Ground-state energy in 12 dimensions of matter with the softened repulsion 1/(r² + 1)^(13/2)

Identical classical particles lie in 12 dimensions at mean density 1, with the pair energy v(r) = 1/(r² + 1)^(13/2). Bound e₀, the infimum of the energy per particle e over all periodic configurations, with any cell and any number of particles in it.

Bounds are rounded outwards (lower ones down, upper ones up). Gaps come from the printed bounds.

The potential is a mixture of Gaussians, v = ∫ exp(−τr²) dμ with dμ = τ^(11/2) exp(−τ) dτ/Γ(13/2). Each is positive and has a positive transform, so it contributes at least the larger of 0 and [(π/τ)⁶ − 1]/2. So split v at τ = π into the narrow part s and the wide part w, with ŵ(k) = ∫₀^π (π/τ)⁶ exp(−π²k²/τ) dμ. Poisson summation gives
e = b + ½ Σ n s(r) + ½ Σ m ŵ(k),
where n is the mean number of partners at distance r, m ≥ 0 is the Bragg intensity at |k| > 0 (1 for each reciprocal vector of a lattice), and transforms use exp(−2πik·x). Both sums are nonnegative, as in Onsager's argument, so e₀ ≥ b = [ŵ(0) − w(0)]/2 ≈ (5.84694 − 0.064764)/2, which rounds down to 2.891088.

Crystals, with both sums taken over all shells and their tails bounded:
crystal | first two r (n) | ½ Σ n s | first two k (m) | ½ Σ m ŵ | e, at most
Coxeter–Todd | 1.52 (756), 1.861 (4032) | 0.013382 | 1.52 (756), 1.861 (4032) | 0.012274 | 2.91675
D₁₂⁺ | 1.414 (264), 1.732 (2048) | 0.01651 | 1.414 (264), 1.732 (2048) | 0.01505 | 2.92265
D₁₂ | 1.335 (264), 1.888 (7944) | 0.03199 | 1.059 (24), 1.498 (264) | 0.04054 | 2.96362
D₁₂* | 1.059 (24), 1.498 (264) | 0.04570 | 1.335 (264), 1.888 (7944) | 0.02885 | 2.96564
ℤ¹² | 1 (24), 1.414 (264) | 0.08000 | 1 (24), 1.414 (264) | 0.07083 | 3.04192

The sums can't both be small. For any radial Schwartz function g, Σ n g(r) − Σ m ĝ(k) = ĝ(0) − g(0), so g ≤ s and ĝ ≥ −ŵ give Cohn and Kumar's bound e₀ ≥ b + [ĝ(0) − g(0)]/2. One shell, the same in r and k, satisfies this identity for every cubic in x = πr² times e⁻ˣ if x² − 12x + 28 = 0 and n = m = eˣ/((1/3)x − 1). The larger root is x = 8.828, so r = 1.6764 and n = 3513. A cubic can thus gain at most (3513/2)(5.306×10⁻⁶ + 4.916×10⁻⁶), which rounds up to 0.0180. With x = πr² and y = πk², the transform takes x, x², x³ times e⁻ˣ to 6 − y, 42 − 14y + y², 336 − 168y + 24y² − y³ times e⁻ʸ. So
g = (−0.0161 + 0.000532x + 0.00237x² − 0.0002x³) e⁻ˣ has
ĝ = (0.019432 − 0.000112y − 0.00243y² + 0.0002y³) e⁻ʸ.
Interval arithmetic proves both inequalities for this pair, which gains 0.017766: e₀ ≥ 2.9088.

Optimized polynomials, verified in the same way. Gaps are relative to the correlation energy, 0.04279, by which the upper bound undercuts the 2.95954 of uncorrelated particles. The shells (uncertified) are the first with a weight over 0.001 in the relaxed optimum, the cheapest n, m ≥ 0 that obey Poisson's formula to that degree. No configuration need have them.
degree | r (n) | k (m) | lower bound | gap | seconds
3 | 1.676 (3513) | 1.676 (3513) | 2.90904 | 18% | 0.03
7 | 1.611 (1930), 2.229 (6.98×10⁴) | 1.611 (1930), 2.229 (6.98×10⁴) | 2.91245 | 10% | 0.05
11 | 1.595 (1646), 2.153 (3.92×10⁴) | 1.595 (1646), 2.153 (3.92×10⁴) | 2.91328 | 8.1% | 0.07
19 | 1.589 (1551), 2.123 (3.07×10⁴) | 1.589 (1551), 2.123 (3.07×10⁴) | 2.91358 | 7.4% | 0.08
31 | 1.588 (1540), 2.119 (29684) | 1.588 (1540), 2.119 (29684) | 2.91360 | 7.4% | 0.1
So 2.91360 ≤ e₀ ≤ 2.91675.

On the Coxeter–Todd crystal, the slack n (s − g)/2 or m (ŵ + ĝ)/2 of the last g is shared as 19.6% at r = 1.52, 27.4% at r = 1.861, 0.4% at r = 2.149, 18.9% at k = 1.52, 27.0% at k = 1.861, 0.4% at k = 2.149 and 6.3% farther out.